A particle in a floor plan of 14 rectangles

· · · · A B
C · · D E F
G H I J K ·
L · M · N ·

The columns are 3, 3, 1, 1, 1 and 4 wide, and the rows, from the top, 1, 1, 2 and 1 high. Bound the lowest eigenvalue λ of the continuum −∇² in the lettered region, with ψ = 0 on its walls. Is the five-point finite-difference eigenvalue a bound here?

Bounds are rounded outwards (lower ones down, upper ones up). Gaps and percentages come from the printed bounds.

Enlarging the region lowers λ, so the enclosing 13×5 box gives λ ≥ π²(1/169 + 1/25) ≥ 0.4531. Rounding it into a disc of the same area 37 also lowers it (Faber–Krahn), so λ ≥ 2.4048²π/37 ≥ 0.4910. Along a wall-to-wall chord of length ℓ, the kinetic energy is at least π²/ℓ² per unit probability. Summed over the axis-parallel chords through a point, 1/ℓ² is 1/81 + 1/25 = 106/2025 in K; 1/36 + 1/25 = 61/900 in E; 1/81 + 1/16 = 97/1296 in G; 1/25 + 1/25 = 2/25 in A; 1/81 + 1/9 = 10/81 in I and J; 1/36 + 1/9 = 5/36 in D; and no less in B, C, F, H, L, M and N. So λ ≥ 106π²/2025 ≥ 0.5166.

The inscribed 3×4 rectangle CGL gives λ ≤ 25π²/144 ≤ 1.714. A better trial state mixes the normalized ground states of two rectangles, each extended by zero: u₁ on CGL (3×4, level 1.714) and u₂ on GHIJK (9×2, level 2.590). Where they overlap, (∫uᵢuⱼ, ∫∇uᵢ·∇uⱼ) is (0.303, 0.225) for u₁u₂. These are rounded to the safe side, and ψ = 10u₁ + 3u₂ has ∫ψ² ≥ 127.18 and ∫|∇ψ|² ≤ 208.21, so λ ≤ 1.638.

Hersch's method gives each shared edge its own number p, and adds p∫ψ² over that edge to the energy on one side and −p∫ψ² on the other, which changes nothing in total. Each rectangle then separates into intervals with these Robin coefficients at their ends (∞ at walls), and λ is at least the lowest rectangle's level. The table gives each interval's two coefficients and its ground state, with rounded constants and coordinates measured within the rectangle, and adds up the exact levels, each rounded down.

rectangle | x ends: ground state | y ends: ground state | level ≥
A | (∞, 0.6): sin(1.88x) | (−1.6, ∞): sinh(1.43(1−y)) | 3.533 − 2.031 = 1.502
B | (−0.6, ∞): sinh(0.589(4−x)) | (−0.3, ∞): sin(1.35(1−y)) | −0.348 + 1.829 = 1.481
C | (∞, ∞): sin(πx/3) | (−0.9, ∞): sin(0.542(1−y)) | 1.096 + 0.294 = 1.390
D | (∞, 0.2): sin(1.69x) | (−1.4, ∞): sinh(1.14(1−y)) | 2.851 − 1.301 = 1.550
E | (−0.2, 1.3): sin(0.780(1−x) + 0.54) | (−0.1, 1.6): sin(0.935(1−y) + 0.53) | 0.607 + 0.874 = 1.481
F | (−1.3, ∞): sinh(1.30(4−x)) | (∞, 0.3): sin(1.74y) | −1.690 + 3.032 = 1.342
G | (∞, 1): sin(0.819x) | (0.9, 0.9): cos(0.827y − 0.83) | 0.670 + 0.684 = 1.354
H | (−1, 0.6): cosh(1.00(3−x) + 0.69) | (∞, ∞): sin(πy/2) | −1.003 + 2.467 = 1.464
I | (−0.6, 0.4): cosh(0.686(1−x) + 0.67) | (2.9, ∞): sin(1.35(2−y)) | −0.471 + 1.829 = 1.358
J | (−0.4, 0.7): sin(0.135(1−x) + 0.19) | (∞, 1.4): sin(1.21y) | 0.018 + 1.473 = 1.491
K | (−0.7, ∞): sin(0.921(1−x)) | (2.9, 0.1): sin(0.730y + 0.25) | 0.847 + 0.533 = 1.380
L | (∞, ∞): sin(πx/3) | (∞, −0.9): sin(0.542y) | 1.096 + 0.294 = 1.390
M | (∞, ∞): sin(πx) | (∞, −2.9): sinh(2.88y) | 9.869 − 8.306 = 1.563
N | (∞, ∞): sin(πx) | (∞, −2.9): sinh(2.88y) | 9.869 − 8.306 = 1.563

Hence λ ≥ 1.342, set by F. Subdividing tightens this. Each row below uses the optimal p on its grid for the lower bound, and Rayleigh–Ritz with piecewise biquadratic functions for the upper one. Graded parts grow as 1:3:5:… from both ends.

parts per side | numbers p | functions | lower | upper | gap/upper | time
1 | 15 | 31 | 1.369 | 1.493 | 8.3% | 6 ms
2 equal | 86 | 173 | 1.381 | 1.466 | 5.8% | 20 ms
4 equal | 396 | 793 | 1.409 | 1.454 | 3.1% | 50 ms
8 equal | 1688 | 3377 | 1.429 | 1.450 | 1.4% | 0.2 s
8 graded | 1688 | 3377 | 1.4391 | 1.4479 | 0.61% | 0.2 s
16 graded | 6960 | 13921 | 1.4448 | 1.4475 | 0.19% | 0.8 s

The certificate's 1.342 closes 89% of the gap between the chords' 0.5166 and the upper bound 1.4475.

On a box, the five-point Laplacian always underestimates λ. On this region it gives, in floating point:

spacing | inner points | eigenvalue | verdict
1/2 | 107 | 1.4684 | too high
1/3 | 271 | 1.4638 | too high
1/4 | 509 | 1.4601 | too high
1/6 | 1207 | 1.4558 | too high
1/8 | 2201 | 1.4534 | too high
1/12 | 5077 | 1.4511 | too high
1/16 | 9137 | 1.4500 | too high

So it is not a lower bound here.